Slowest relaxation of exchange of single quanta between equally spaced levels

N particles react by
A + C ⇌ 2B, k = 9 forward, 4 back
A + D ⇌ B + C, k = 9 forward, 6 back
A + E ⇌ B + D, k = 2 forward, 2 back
B + D ⇌ 2C, k = 2 forward, 3 back
B + E ⇌ C + D, k = 8 forward, 18 back
C + E ⇌ 2D, k = 4 forward, 6 back
at rates k·nn′/N, or k·n(n − 1)/N for like reactants. Bound the master equation's least nonzero decay rate Δ, over all compositions, as N → ∞.

All bounds are rounded outwards (lower ones down, upper ones up). The percentage width comes from the printed bounds.

Write dp/dt = −Hp/N. Detailed balance holds at A:B:C:D:E = 2:3:2:2:3, so H is similar to a sum of positive terms hᵢⱼ, one for each pair of particles. It conserves n(B) + 2n(C) + 3n(D) + 4n(E). Two particles: H = [[9,−8], [−9,8]] on AC,BB; H = [[9,−6], [−9,6]] on AD,BC; H = [[2,−2,0], [−2,4,−6], [0,−2,6]] on AE,BD,CC; H = [[8,−18], [−8,18]] on BE,CD; H = [[4,−12], [−4,12]] on CE,DD; and H = 0 on any other pair. So a pair term has norm 26.

Upper bounds. The fractions obey a′ = −9ac − 9ad − 2ae + 4b² + 6bc + 2bd, b′ = 18ac + 9ad + 2ae − 8b² − 6bc − 4bd − 8be + 3c² + 18cd, c′ = −9ac + 9ad + 4b² − 6bc + 4bd + 8be − 6c² − 18cd − 4ce + 6d², d′ = −9ad + 2ae + 6bc − 4bd + 8be + 3c² − 18cd + 8ce − 12d², e′ = −2ae + 2bd − 8be + 18cd − 4ce + 6d². Near an equilibrium, linear observables are eigenfunctions up to an error of order 1/√N, so each nonzero eigenvalue x of the linearized dynamics is at least Δ. Among the species present, its matrix is minus the Jacobian. For absent species it is instead minus the rate matrix of one such particle in that background, which counts as lost when a reaction leaves two of them. A search for equilibria with low x gave these examples. By composition A:B:C:D:E,
1:0:0:0:0 has [[0,0,0,0,0], [0,0,0,0,0], [0,0,9,0,0], [0,0,0,9,0], [0,0,0,0,2]], x²(x − 2)(x − 9)² = 0, so Δ ≤ 2.
0:0:0:0:1 has [[2,0,0,0,0], [0,8,0,0,0], [0,0,4,0,0], [0,0,0,0,0], [0,0,0,0,0]], x²(x − 2)(x − 4)(x − 8) = 0, so Δ ≤ 2.
1:9:36:216:1944 has [[6156,−720,−45,−9,2], [−6480,16776,−4068,−621,70], [−1620,−16272,12159,−1989,72], [−1944,−14904,−11934,5877,−362], [3888,15120,3888,−3258,218]]/2206, so Δ ≤ 2.752.
2:3:2:2:3 has [[21,−20,0,6,2], [−30,46,−33,−21,10], [0,−22,54,−9,−8], [6,−14,−9,57,−22], [3,10,−12,−33,18]]/6, x²(72x³ − 2352x² + 24040x − 75049) = 0, so Δ ≤ 5.981.
1:3:4:8:24 has [[156,−64,−9,3,2], [−192,296,−168,−69,22], [−36,−224,315,−45,−8], [24,−184,−90,285,−58], [48,176,−48,−174,42]]/40, x²(6400x³ − 175040x² + 1479316x − 3768111) = 0, so Δ ≤ 4.770.

Lower bounds. H² sums products of pair terms that coincide (≥ 0), share one particle (T) or are disjoint (R ≥ 0). If T + tR ≥ κH for n particles and some fixed t, averaging over the n-subsets of N particles gives T + tR(n − 3)/(N − 3) ≥ κH(N − 2)/(n − 2). For large N the left side is at most H², so Δ ≥ κ/(n − 2). For n = 3, κ is the least generalized eigenvalue away from the zero mode. On the worst classes of connected states on which H acts:
AAD,ABC,BBB: H = [[18,−6,0], [−18,15,−24], [0,−9,24]], T = [[162,−108,144], [−324,306,−528], [162,−198,384]], κ² − 25κ + 90 = 0, κ = (25 − √265)/2
AAE,ABD,ACC,BBC: H = [[4,−2,0,0], [−4,13,−6,−12], [0,−2,24,−8], [0,−9,−18,20]], T = [[8,−22,0,24], [−44,130,54,−168], [0,18,378,−192], [36,−126,−432,336]], 14κ³ − 391κ² + 2346κ − 270 = 0, κ = 0.1174
ABE,ACD,BBD,BCC: H = [[10,−18,−4,0], [−8,36,−8,−12], [−2,−9,16,−6], [0,−9,−4,18]], T = [[36,−324,64,228], [−144,864,−200,−420], [32,−225,160,−36], [76,−315,−24,228]], 13κ³ − 408κ² + 1503κ + 12018 = 0, κ = −3.742
ACE,ADD,BBE,BCD,CCC: H = [[15,−12,−8,−2,0], [−4,30,0,−6,0], [−9,0,24,−18,0], [−2,−18,−16,28,−18], [0,0,0,−2,18]], T = [[124,−312,−144,142,0], [−104,594,128,−250,108], [−162,432,384,−450,324], [142,−750,−400,630,−648], [0,36,32,−72,216]], 13κ⁴ − 685κ³ + 11023κ² − 65773κ + 119400 = 0, κ = 3.250
ADE,BCE,BDD,CCD: H = [[11,−6,−4,0], [−9,18,−12,−36], [−2,−4,20,−6], [0,−8,−4,42]], T = [[40,−68,−28,228], [−102,352,−84,−1152], [−14,−28,224,−168], [76,−256,−112,1092]], 60κ³ − 2443κ² + 23071κ − 37758 = 0, κ = 2.065
AEE,BDE,CCE,CDD: H = [[4,−2,0,0], [−4,12,−6,−36], [0,−2,14,−12], [0,−8,−8,48]], T = [[8,−20,0,72], [−40,212,192,−1152], [0,64,128,−480], [32,−256,−320,1560]], 4κ³ − 149κ² + 546κ − 128 = 0, κ = 0.2516
BEE,CDE,DDD: H = [[16,−18,0], [−16,22,−36], [0,−4,36]], T = [[128,−216,648], [−192,384,−1512], [64,−168,864]], κ² − 32κ + 120 = 0, κ = 16 − 2√34
CEE,DDE: H = [[8,−12], [−8,12]], T = [[32,−48], [−32,48]], κ = 4
That proves nothing.
For n = 4, t = 1, κ is the least generalized eigenvalue away from the zero mode. On the worst classes of connected states on which H acts:
AAAE,AABD,AACC,ABBC,BBBB: H = [[6,−2,0,0,0], [−6,22,−6,−12,0], [0,−2,42,−8,0], [0,−18,−36,29,−48], [0,0,0,−9,48]], T + R = [[24,−44,0,24,0], [−132,422,108,−384,576], [0,36,1404,−408,384], [108,−576,−1836,1308,−2880], [0,162,324,−540,1920]], 23κ⁴ − 2203κ³ + 64418κ² − 607944κ + 781920 = 0, κ = 1.518
AABE,AACD,ABBD,ABCC,BBBC: H = [[12,−18,−4,0,0], [−8,54,−8,−12,0], [−4,−18,25,−6,−18], [0,−18,−4,36,−24], [0,0,−9,−18,42]], T + R = [[80,−648,20,228,72], [−288,2376,−416,−852,432], [20,−936,636,234,−792], [152,−1278,156,1434,−1392], [36,486,−396,−1044,1680]], κ = −2.384
That proves nothing.

Lower bounds on Δ as n grows. Knabe's version uses only the n-particle gap ε and the pair term's norm, and the other columns are κ/(n − 2):
n | largest matrix | gap ε of H ≥ | Knabe (ε − 26)/(n − 2) | t = 0 | t = 1 | t = 100 | seconds
3 | 5 | 4.656 | none | fails (≈ −3.7) | fails (≈ −3.7) | fails (≈ −3.7) | 0.03
4 | 8 | 6.259 | none | fails (≈ −1.4) | fails (≈ −1.2) | fails (≈ −0.65) | 0.04
5 | 12 | 8.003 | none | fails (≈ −0.39) | fails (≈ −0.13) | 0.380 | 0.08
7 | 24 | 11.72 | none | 0.596 | 0.840 | 1.21 | 0.2
10 | 55 | 17.54 | none | 1.23 | 1.42 | 1.64 | 0.5
15 | 150 | 27.45 | 0.111 | 1.62 | 1.77 | 1.78 | 2

So 1.78 ≤ Δ ≤ 2, a width of 11% of the upper bound. A worst state (uncertified) at n = 15, t = 100 has mean composition 93:<1:≈0:≈0:7%, against 100:0:0:0:0% for the nearest tied best equilibrium above.